Free energy of the spin-½ transverse-field Ising ferromagnet on the deltoidal trihexagonal lattice with two types of bond at T = 2

The infinite deltoidal trihexagonal lattice has sites A to F in each cell (x,y). With a bare letter meaning cell 0, the bonds of type 1 are the translates of A–B, A–C, A–F(0,−1), B–D(−1,0), C–D and D–F; those of type 2 are the translates of B–E, B–E(0,−1), C–E, C–E(1,−1), E–F and E–F(−1,0). Each site has Pauli matrices X, Y, Z, and H is the sum of −XᵢXⱼ over bonds of type 1, −(1/2) XᵢXⱼ over bonds of type 2 and −2 Zᵢ over sites. Bound f = −T ln tr e^(−H/T) per site.

Bounds are rounded outwards (lower ones down, upper ones up). Gaps and their scale Δ come from the printed numbers, and Δ is rounded up.

Cover the lattice with copies of a tile of N sites. The product of their Gibbs states gives Nf ≤ −T ln tr e^(−H_tile/T) + ⟨cut bonds⟩ (Gibbs–Bogoliubov). For a lower bound, put bonds related by H's symmetries in one class, and divide each coupling in the tile by the share of its class that the tiles keep. H is then the mean of that tiling's symmetric images, and as f is concave in H, Nf is at least the scaled tile's free energy.

The tile 1 = A, 2 = B, 3 = C, 4 = D, 5 = E, 6 = F has the trace e^(6.31) + e^(5.26) + e^(4.63) + e^(4.26) + e^(4.02) + … ≈ 1238, and the cut bonds average zero, so f ≤ −2.3737. Scaling 1–2, 1–3, 3–4, 4–6 by 3/2 and 2–5, 3–5, 5–6 by 2 makes the trace e^(6.88) + e^(6.37) + e^(5.06) + e^(4.75) + e^(4.48) + … ≈ 2269.4, so f ≥ −2.5758.

Now order the sites by y, then x, then letter. Give each a shield, a few earlier sites, and let h be its bonds to earlier sites plus its field. By strong subadditivity, f is at least the mean over sites of ⟨h⟩ − T[S(site and shield) − S(shield)]. Each term alone is at least −T ln λmax(R), where R is e^(−h/T) traced over the site.
A has the earlier neighbour F(0,−1), and R = 3.386. Its shield then grows by D(−1,0), E(1,−1), E(0,−1).
B has the earlier neighbours A, D(−1,0), E(0,−1), and R has eigenvalues 3.160 (×4), 3.777 (×2), 5.159 (×2). Its shield then grows by F(−1,0).
C has the earlier neighbours A, E(1,−1), and R has eigenvalues 3.160 (×2), 3.777 (×2). Its shield then grows by F(−1,0), B.
D has the earlier neighbour C, and R = 3.386. Its shield then grows by E(1,−1), F(1,−1), F(−1,0).
E has the earlier neighbours C, B, F(−1,0), and R has eigenvalues 3.160 (×6), 3.777 (×2). Its shield then grows by D.
F has the earlier neighbours E, D, and R has eigenvalues 3.160 (×2), 3.777 (×2). Its shield then grows by E(2,−1), E(1,−1).
So −(1/3) ln(3.386 × 5.159 × 3.777 × 3.386 × 3.777 × 3.777) gives f ≥ −2.69. The Markov entropy decomposition instead minimizes that mean over density matrices that agree wherever their images under H's symmetries overlap, with shields grown to k sites. Its gap to the best tiling's f ≤ −2.3737 is given relative to Δ = 1.08, the most that the best lower bound lets f lie below −T ln 2.
k | unknown averages | f ≥ | gap/Δ | time
1 | 83 | −2.5458 | 16% | 0.3 s
2 | 93 | −2.4947 | 11% | 0.4 s
3 | 249 | −2.4700 | 8.9% | 0.5 s
4 | 1227 | −2.4594 | 7.9% | 6 s

These are some uncertified averages in the density matrices that attain those bounds, with a dash where none of them holds the sites.
average | k = 1 | k = 2 | k = 4
⟨XX⟩ on A, B | 0.417 | 0.386 | 0.344
⟨XX⟩ on B, E | 0.395 | 0.325 | 0.236
⟨Z⟩ on A | 0.606 | 0.653 | 0.663
⟨Z⟩ on B | 0.631 | 0.641 | 0.672
⟨Z⟩ on E | 0.624 | 0.670 | 0.690
⟨XX⟩ on A, D(−1,0) | 0.647 | 0.327 | 0.173
⟨XX⟩ on F(0,−1), D(−1,0) | – | 0.605 | 0.158
⟨XX⟩ on A, E(0,−1) | 0.653 | 0.335 | 0.181
⟨XX⟩ on C, B | 0.627 | 0.615 | 0.200

With translations as the only lattice symmetry, k = 3 gives −2.4982. For comparison, the high-temperature series −T ln 2 − (21/8)T⁻¹ + (545/192)T⁻³ is no bound. It is set beside the bounds on f here.
T | k = 3 ≥ | tiles ≤ | series
8 | −5.872 | −5.840 | −5.868
4 | −3.397 | −3.338 | −3.384
2 | −2.470 | −2.373 | −2.344
1 | −2.264 | −2.134 | −0.480
1/2 | −2.254 | −2.105 | 17.112